Ground-state bootstrap of two coupled Kerr oscillators with two-photon driving

Bosonic modes a and b have, with no cut-off on the number of quanta,
  H = a†²a² + 2(a†² + a²) + b†²b² − 4b†b − 2(a†b + b†a).
Bound its lowest eigenvalue E₀ on both sides.

Bounds, including derived ones, are rounded outwards (lower ones down, upper ones up). Widths and growth factors come from the printed numbers, and keep two significant digits.

Means are taken in a ground state, averaged over (a, b) → (−a, −b) and complex conjugation, so they are real. The equations of motion are
  [a, H] = 2a†a² + 4a† − 2b
  [b, H] = 2b†b² − 2a − 4b
Stationarity, ⟨[O, H]⟩ = 0, gives
  O = a²: 4⟨a†a³⟩ + 2⟨a²⟩ + 8⟨a†a⟩ − 4⟨ab⟩ + 4 = 0
  O = a†b: −2⟨a†b†a²⟩ + 2⟨b†²ab⟩ − 2⟨a†a⟩ − 4⟨ab⟩ − 4⟨b†a⟩ + 2⟨b†b⟩ = 0
  O = ab: 2⟨a†a²b⟩ + 2⟨b†ab²⟩ − 2⟨a²⟩ − 4⟨ab⟩ + 4⟨b†a⟩ − 2⟨b²⟩ = 0
  O = b²: 4⟨b†b³⟩ − 4⟨ab⟩ − 6⟨b²⟩ = 0
No operator lowers the ground energy, so ⟨O†[H, O]⟩ ≥ 0:
  O = a: −2⟨a†²a²⟩ − 4⟨a²⟩ + 2⟨b†a⟩ ≥ 0
  O = a†: 2⟨a†²a²⟩ + 4⟨a²⟩ + 4⟨a†a⟩ − 2⟨b†a⟩ ≥ 0
  O = b: −2⟨b†²b²⟩ + 2⟨b†a⟩ + 4⟨b†b⟩ ≥ 0
  O = b†: 2⟨b†²b²⟩ − 2⟨b†a⟩ − 4 ≥ 0
  O = a†a: −8⟨a²⟩ + 2⟨b†a⟩ ≥ 0
  O = a†b: 2⟨a†²b†a²b⟩ − 2⟨a†b†²ab²⟩ + 2⟨a†b†a²⟩ + 4⟨b†a²b⟩ + 8⟨a†b†ab⟩ − 2⟨b†²ab⟩ − 2⟨b†²b²⟩ + 2⟨b†a⟩ + 4⟨b†b⟩ ≥ 0

For a short certificate, H equals −20.9 + v†Gv, where the positive pivots of G's Gaussian elimination show that it is a sum of squares:
  v = (a², b†b, b†a, a†b, a†a, 1), G = [0.677, 0, 0, 0, 0, 2; 0, 1, −0.315, 0.315, −0.235, −2.617; 0, −0.315, 0.236, 0, 0.143, −0.178; 0, 0.315, 0, 0.234, −0.143, −1.364; 0, −0.235, 0.143, −0.143, 0.323, −0.2795; 2, −2.617, −0.178, −1.364, −0.2795, 20.9], pivots ≈ 0.68, 1.0, 0.14, 0.063, 0.0074, 0.085
So E₀ ≥ −20.9.

By themselves, squares O†O with O above degree 2 add nothing, since their leading terms can't cancel. They count in the rows that impose both ⟨O†O⟩ ≥ 0 and ⟨O†[H, O]⟩ ≥ 0. The table has the least and greatest ⟨H⟩ that the constraints allow, for all O up to a degree, from exactly checked semidefinite duals. The width between them is relative to 1.67, the best upper bound's gain over the best coherent state, whose energy is about −18.

constraints | free moments | lower | upper | width | seconds
squares only | 25 | −19.84 | none | — | 0.04
both, degree 2 | 35 | −19.84 | −6.59 | 7.9 | 0.1
both, degree 3 | 76 | −19.692 | −19.37 | 0.19 | 0.8
both, degree 4 | 138 | −19.67287 | −19.6688 | 0.0024 | 6
both, degree 5 | 225 | −19.67267051 | −19.67225 | 2.5×10⁻⁴ | 58

A trial state with 30 oscillator states a mode gives E₀ ≤ −19.67267049. With constraints left out at degree 4, each bound's distance from the opposite end of the best interval, [−19.67267051, −19.67267049], grows by the factor in brackets:

restriction | lower | upper
O above degree 2 only annihilates | −19.750 (×390) | −13.27 (×1700)
O above degree 2 has at most one creation operator | −19.6767 (×20) | −19.21 (×120)
no O above degree 2 mixes modes | −19.688 (×77) | −18.31 (×350)
⟨O†[H, O]⟩ ≥ 0 only to degree 3, stationarity kept | −19.67291 (×1.2) | −19.6662 (×1.7)
⟨O†O⟩ only to degree 3 | −19.6758 (×16) | −19.650 (×5.9)

With ⟨H⟩ at most the trial state's energy, the constraints bound other means, beside uncertified values.

mean of | certified at degree 4 | an optimum with squares only
a†a | [3.0805, 3.0820] | 3.08
b†b | [3.3444, 3.3460] | 3.35
a†²a² | [8.8978, 8.9022] | 8.80
a†² + a² | [−5.8933, −5.8922] | −5.86
a†b + b†a | [6.1730, 6.1760] | 6.20
a†b† + ab | [−5.8518, −5.8501] | −5.81
a†b†ab | [10.0149, 10.0225] | 9.99

The best coherent state, rounded to a = 1.7i and b = 1.7i, gives E₀ ≤ −17.975. The ratio ⟨a†²a²⟩/⟨a†a⟩² is in [0.9367, 0.9382], so the number distribution is narrower than Poisson's. The covariance of a†a and b†b is negative, in [−0.298, −0.279].